Which excitation classes a density-matrix bound needs: HOAl, (8e, 8o)

The model geometry is linear, with these bond lengths in Å: Al–O 1.68; O–H 0.95. H is the Coulomb Hamiltonian of 8 electrons in the 8 natural orbitals of a ¹A₁ CASSCF/cc-pVDZ solution, with 7 inner orbitals (5 a₁, 1 b₁, 1 b₂) kept full. This finite model is defined by its integrals in double precision, and its lower bounds say nothing about the continuum.

Orbitals (C2v labels; main atomic weights; outer means beyond the valence shells):
1 (a₁): mainly s (σ); O 2s 78%, Al 3p 12%
2 (a₁): σ(O–H); O 2p 71%, H 1s 25%
3 (b₁), 4 (b₂): O 2pπ
5 (b₁), 6 (b₂): outer O pπ
7 (a₁): σ*(O–H); H 1s 54%, O 2p 23%, non-valence 12%
8 (a₁): partly outer O sσ

The determinant Φ with occupations |22220000⟩ lies at −317.4039 hartree. E is H's lowest singlet eigenvalue, in millihartree (mEh) from there, and −E will be called the correlation energy. If operators are sorted by whether each index is filled or empty in Φ, which classes tighten the lower bound?

Energy bounds are rounded outwards (lower ones down, upper ones up). The gaps and percentages that follow come from the printed numbers.

⟨H⟩ is linear in the one- and two-electron density matrices (the moments), so its minimum under conditions that every state obeys is a lower bound, here certified in interval arithmetic. The minimizing moments are called the optimum. With annihilators a, occupations n = a†a and their total N, ⟨B†B⟩ ≥ 0 for any linear combination B of monomials aa (D), a†a† (Q) or a†a (G). For aaa (T1) or a†aa (T2), the three-electron terms cancel in ⟨B†B + BB†⟩ ≥ 0. The moments are spin-invariant, and obey the sum rules ⟨X(N − 8)⟩ = ⟨XS_z⟩ = 0 for X = 1 or a†a.

Full CI (492 ¹A₁ functions) gives a state Ψ with the leading weights |22220000⟩ 0.958, |22111100⟩ 0.0063, |20220020⟩ 0.0045, |21121010⟩ 0.0044, |21210110⟩ 0.0044, |22022000⟩ 0.0041 and occupations 1.987, 1.977, 1.975, 1.975, 0.024, 0.024, 0.023, 0.015. Ψ proves E ≤ −130.944 and is numerically exact, so a lower bound's gap to that is its own slack. DQG gives E ≥ −140.87 in 0.3 s, a gap of 9.926 mEh, or 7.6% of the correlation energy.

Write o for an annihilator on the filled orbitals 1, 2, 3 and 4, and v for one on the empty 5, 6, 7 and 8. The column Φ has ⟨B†B⟩, or ⟨B†B + BB†⟩, in Φ for a monomial B on distinct spin orbitals. Moments are uncertified. Barring one class of monomials from the B of DQG gives:
class | monomials | Φ | E ≥ without it | factor on the gap
oo (D) | C(8,2) = 28 | 1 | −144.00 | ×1.32
ov (D) | 8×8 = 64 | 0 | −141.07 | ×1.02
vv (D) | C(8,2) = 28 | 0 | −144.20 | ×1.34
o†o† (Q) | C(8,2) = 28 | 0 | −145.99 | ×1.52
o†v† (Q) | 8×8 = 64 | 0 | −141.12 | ×1.03
v†v† (Q) | C(8,2) = 28 | 1 | −145.73 | ×1.49
o†o (G) | 8×8 = 64 | 0 | −151.8 | ×2.10
o†v (G) | 8×8 = 64 | 0 | −1015 | ×89.1
v†o (G) | 8×8 = 64 | 1 | −1011 | ×88.7
v†v (G) | 8×8 = 64 | 0 | −153.5 | ×2.27

Without vv, the optimum violates D, for example on orbitals 3 [O 2pπ], 5 [outer O pπ] and 7 [σ*(O–H)]. Take B₁ = a₃↓a₃↑, B₂ = a₇↓a₇↑ and B₃ = a₅↓a₅↑.
rounded mean of | Ψ | optimum
B₁†B₁ = n₃↑n₃↓ | 0.9800 | 0.9808
B₂†B₂ = n₇↑n₇↓ | 0.0054 | 0.0056
B₃†B₃ = n₅↑n₅↓ | 0.0047 | 0.0042
B₁†B₂ = a†₃↑a†₃↓a₇↓a₇↑ | −0.0083 | −0.0182
B₁†B₃ = a†₃↑a†₃↓a₅↓a₅↑ | −0.0655 | −0.0728
B₂†B₃ = a†₇↑a†₇↓a₅↓a₅↑ | 0.0010 | −0.0040
For B = B₁ + 4B₂ + 8B₃, the last column gives ⟨B†B⟩ = 0.9808 + 16×0.0056 + 64×0.0042 − 8×0.0182 − 16×0.0728 − 64×0.0040 = −0.2272, against 0.3168 in Ψ.

Without o†o†, the optimum violates Q, for example on orbitals 2 [σ(O–H)], 3 [O 2pπ] and 7 [σ*(O–H)]. Take B₁ = a†₇↑a†₇↓, B₂ = a†₂↑a†₂↓ and B₃ = a†₃↑a†₃↓.
rounded mean of | Ψ | optimum
B₁†B₁ = (1−n₇↑)(1−n₇↓) = 1 − n₇↑ − n₇↓ + n₇↑n₇↓ | 0.9826 | 0.9839
B₂†B₂ = (1−n₂↑)(1−n₂↓) = 1 − n₂↑ − n₂↓ + n₂↑n₂↓ | 0.0053 | 0.0051
B₃†B₃ = (1−n₃↑)(1−n₃↓) = 1 − n₃↑ − n₃↓ + n₃↑n₃↓ | 0.0050 | 0.0046
B₁†B₂ = a₇↓a₇↑a†₂↑a†₂↓ = a†₂↑a†₂↓a₇↓a₇↑ | −0.0684 | −0.0808
B₁†B₃ = a₇↓a₇↑a†₃↑a†₃↓ = a†₃↑a†₃↓a₇↓a₇↑ | −0.0083 | −0.0197
B₂†B₃ = a₂↓a₂↑a†₃↑a†₃↓ = a†₃↑a†₃↓a₂↓a₂↑ | 0.0012 | −0.0047
For B = B₁ + 7B₂ + 5B₃, the last column gives ⟨B†B⟩ = 0.9839 + 49×0.0051 + 25×0.0046 − 14×0.0808 − 10×0.0197 − 70×0.0047 = −0.3084, against 0.4107 in Ψ.

Without o†v, the optimum violates G, for example on orbitals 3, 4 [O 2pπ] and 5, 6 [outer O pπ]. Take B₁ = a†₆↑a₄↑, B₂ = a†₆↓a₄↓ and B₃ = a†₃↑a₅↑.
rounded mean of | Ψ | optimum
B₁†B₁ = n₄↑(1−n₆↑) = n₄↑ − n₄↑n₆↑ | 0.987 | 0.911
B₂†B₂ = n₄↓(1−n₆↓) = n₄↓ − n₄↓n₆↓ | 0.987 | 0.911
B₃†B₃ = (1−n₃↑)n₅↑ = n₅↑ − n₃↑n₅↑ | 0.011 | 0.089
B₁†B₂ = a†₄↑a₆↑a†₆↓a₄↓ = −a†₄↑a†₆↓a₆↑a₄↓ | 0.006 | 0.000
B₁†B₃ = a†₄↑a₆↑a†₃↑a₅↑ = a†₃↑a†₄↑a₆↑a₅↑ | −0.033 | −0.284
B₂†B₃ = a†₄↓a₆↓a†₃↑a₅↑ = a†₃↑a†₄↓a₆↓a₅↑ | −0.046 | −0.284
For B = B₁ + B₂ + 3B₃, the last column gives ⟨B†B⟩ = 0.911 + 0.911 + 9×0.089 + 2×0.000 − 6×0.284 − 6×0.284 = −0.785, against 1.611 in Ψ.

Now add one three-index class to DQG. An eigenvalue is the least value of a condition's mean square over B with coefficients of norm 1, here at the DQG optimum (– if above −10⁻⁵).
class | monomials | Φ | eigenvalue | E ≥ | gap closed
ooo (T1) | C(8,3) = 56 | 1 | – | −140.87 | 0%
oov (T1) | C(8,2)×8 = 224 | 0 | −0.0026 | −138.33 | 26%
ovv (T1) | 8×C(8,2) = 224 | 0 | −0.0025 | −137.78 | 31%
vvv (T1) | C(8,3) = 56 | 1 | – | −140.87 | 0%
o†oo (T2) | 8×C(8,2) = 224 | 0 | – | −140.87 | 0%
o†ov (T2) | 8×8×8 = 512 | 0 | −0.0019 | −138.44 | 24%
o†vv (T2) | 8×C(8,2) = 224 | 1 | – | −140.87 | 0%
v†oo (T2) | 8×C(8,2) = 224 | 1 | – | −140.87 | 0%
v†ov (T2) | 8×8×8 = 512 | 0 | −0.0025 | −138.72 | 22%
v†vv (T2) | 8×C(8,2) = 224 | 0 | – | −140.87 | 0%

Within ovv, the DQG optimum violates T1, for example on orbitals 1 [mainly s (σ)], 3 [O 2pπ], 5 [outer O pπ], 7 [σ*(O–H)] and 8 [partly outer O sσ]. Take B₁ = a₈↑a₇↓a₃↑ and B₂ = a₇↓a₅↑a₁↑ (braces are anticommutators).
rounded mean of | Ψ | DQG
{B₁†, B₁} = n₃↑n₇↓n₈↑ + (1−n₃↑)(1−n₇↓)(1−n₈↑) = 1 − n₃↑ − n₇↓ − n₈↑ + n₃↑n₇↓ + n₃↑n₈↑ + n₇↓n₈↑ | 0.0108 | 0.0114
{B₂†, B₂} = n₁↑n₅↑n₇↓ + (1−n₁↑)(1−n₅↑)(1−n₇↓) | 0.0062 | 0.0040
{B₁†, B₂} = −[n₇↓ + (1−n₇↓)]a†₃↑a†₈↑a₅↑a₁↑ = −a†₃↑a†₈↑a₅↑a₁↑ | 0.0070 | 0.0075
In the last column the cross term's size exceeds the Cauchy–Schwarz limit √(0.0114×0.0040) = 0.0068. For B = B₁ − 2B₂, ⟨B†B + BB†⟩ = 0.0114 + 4×0.0040 − 4×0.0075 = −0.0026, against 0.0076 in Ψ. Alone, this 2×2 block gains next to nothing.

Two classes in the same B also bring their cross terms. The best six of the 21 pairs within T1 or T2:
pair | their separate shares | E ≥ | gap closed
o†ov with v†oo | 24% and 0% | −135.58 | 53%
ovv with ooo | 31% and 0% | −135.68 | 52%
o†ov with v†vv | 24% and 0% | −136.03 | 49%
o†oo with v†ov | 0% and 22% | −136.09 | 48%
oov with vvv | 26% and 0% | −136.24 | 47%
o†vv with v†ov | 0% and 22% | −136.47 | 44%

Across o†ov and v†oo, the DQG optimum violates T2, for example on orbitals 1 [mainly s (σ)], 2 [σ(O–H)] and 7 [σ*(O–H)]. Take B₁ = a†₇↓a₂↑a₁↓ and B₂ = a†₁↑a₇↑a₂↑.
rounded mean of | Ψ | DQG
{B₁†, B₁} = n₁↓n₂↑(1−n₇↓) + (1−n₁↓)(1−n₂↑)n₇↓ = n₇↓ + n₁↓n₂↑ − n₁↓n₇↓ − n₂↑n₇↓ | 0.9782 | 0.9811
{B₂†, B₂} = (1−n₁↑)n₂↑n₇↑ + n₁↑(1−n₂↑)(1−n₇↑) | 0.0017 | 0.0009
{B₁†, B₂} = −[n₂↑ + (1−n₂↑)]a†₁↑a†₁↓a₇↓a₇↑ = −a†₁↑a†₁↓a₇↓a₇↑ | 0.0147 | 0.0419
In the last column the cross term's size exceeds the Cauchy–Schwarz limit √(0.9811×0.0009) = 0.0297. For B = B₁ − 17B₂, ⟨B†B + BB†⟩ = 0.9811 + 289×0.0009 − 34×0.0419 = −0.1834, against 0.9697 in Ψ. Alone, this 2×2 block gives E ≥ −140.80, closing 0.7% of the gap.

Across ovv and ooo, the DQG optimum violates T1, for example on orbitals 1 [mainly s (σ)], 2 [σ(O–H)] and 7 [σ*(O–H)]. Take B₁ = a₂↑a₁↓a₁↑ and B₂ = a₇↓a₇↑a₂↑.
rounded mean of | Ψ | DQG
{B₁†, B₁} = n₁↑n₁↓n₂↑ + (1−n₁↑)(1−n₁↓)(1−n₂↑) = 1 − n₁↑ − n₁↓ − n₂↑ + n₁↑n₁↓ + n₁↑n₂↑ + n₁↓n₂↑ | 0.9783 | 0.9811
{B₂†, B₂} = n₂↑n₇↑n₇↓ + (1−n₂↑)(1−n₇↑)(1−n₇↓) | 0.0011 | 0.0008
{B₁†, B₂} = [n₂↑ + (1−n₂↑)]a†₁↑a†₁↓a₇↓a₇↑ = a†₁↑a†₁↓a₇↓a₇↑ | −0.0147 | −0.0419
In the last column the cross term's size exceeds the Cauchy–Schwarz limit √(0.9811×0.0008) = 0.0280. For B = B₁ + 16B₂, ⟨B†B + BB†⟩ = 0.9811 + 256×0.0008 − 32×0.0419 = −0.1549, against 0.7895 in Ψ. Alone, this 2×2 block gives E ≥ −140.79, closing 0.8% of the gap.

From the best pair, classes are added according to the eigenvalue that they expose at the last optimum.
added | eigenvalue | spin-adapted operators | E ≥ | gap over −E | DQG gap closed | seconds
o†ov, v†oo | −0.0037 | 280 | −135.58 | 3.5% | 53% | 0.7
v†vv | −0.0013 | 368 | −132.653 | 1.3% | 83% | 0.9
v†ov | −0.00046 | 560 | −131.942 | 0.76% | 90% | 1.9
o†oo | −0.00023 | 648 | −131.566 | 0.48% | 94% | 1.7
o†vv | −0.00004 | 736 | −131.327 | 0.29% | 96% | 2.1
ooo, oov, ovv, vvv | not calculated | 960 | −131.327 | 0.29% | 96% | 3.8

With 29% of the operators, o†ov and v†oo bring 55% of what all of T1 and T2 bring.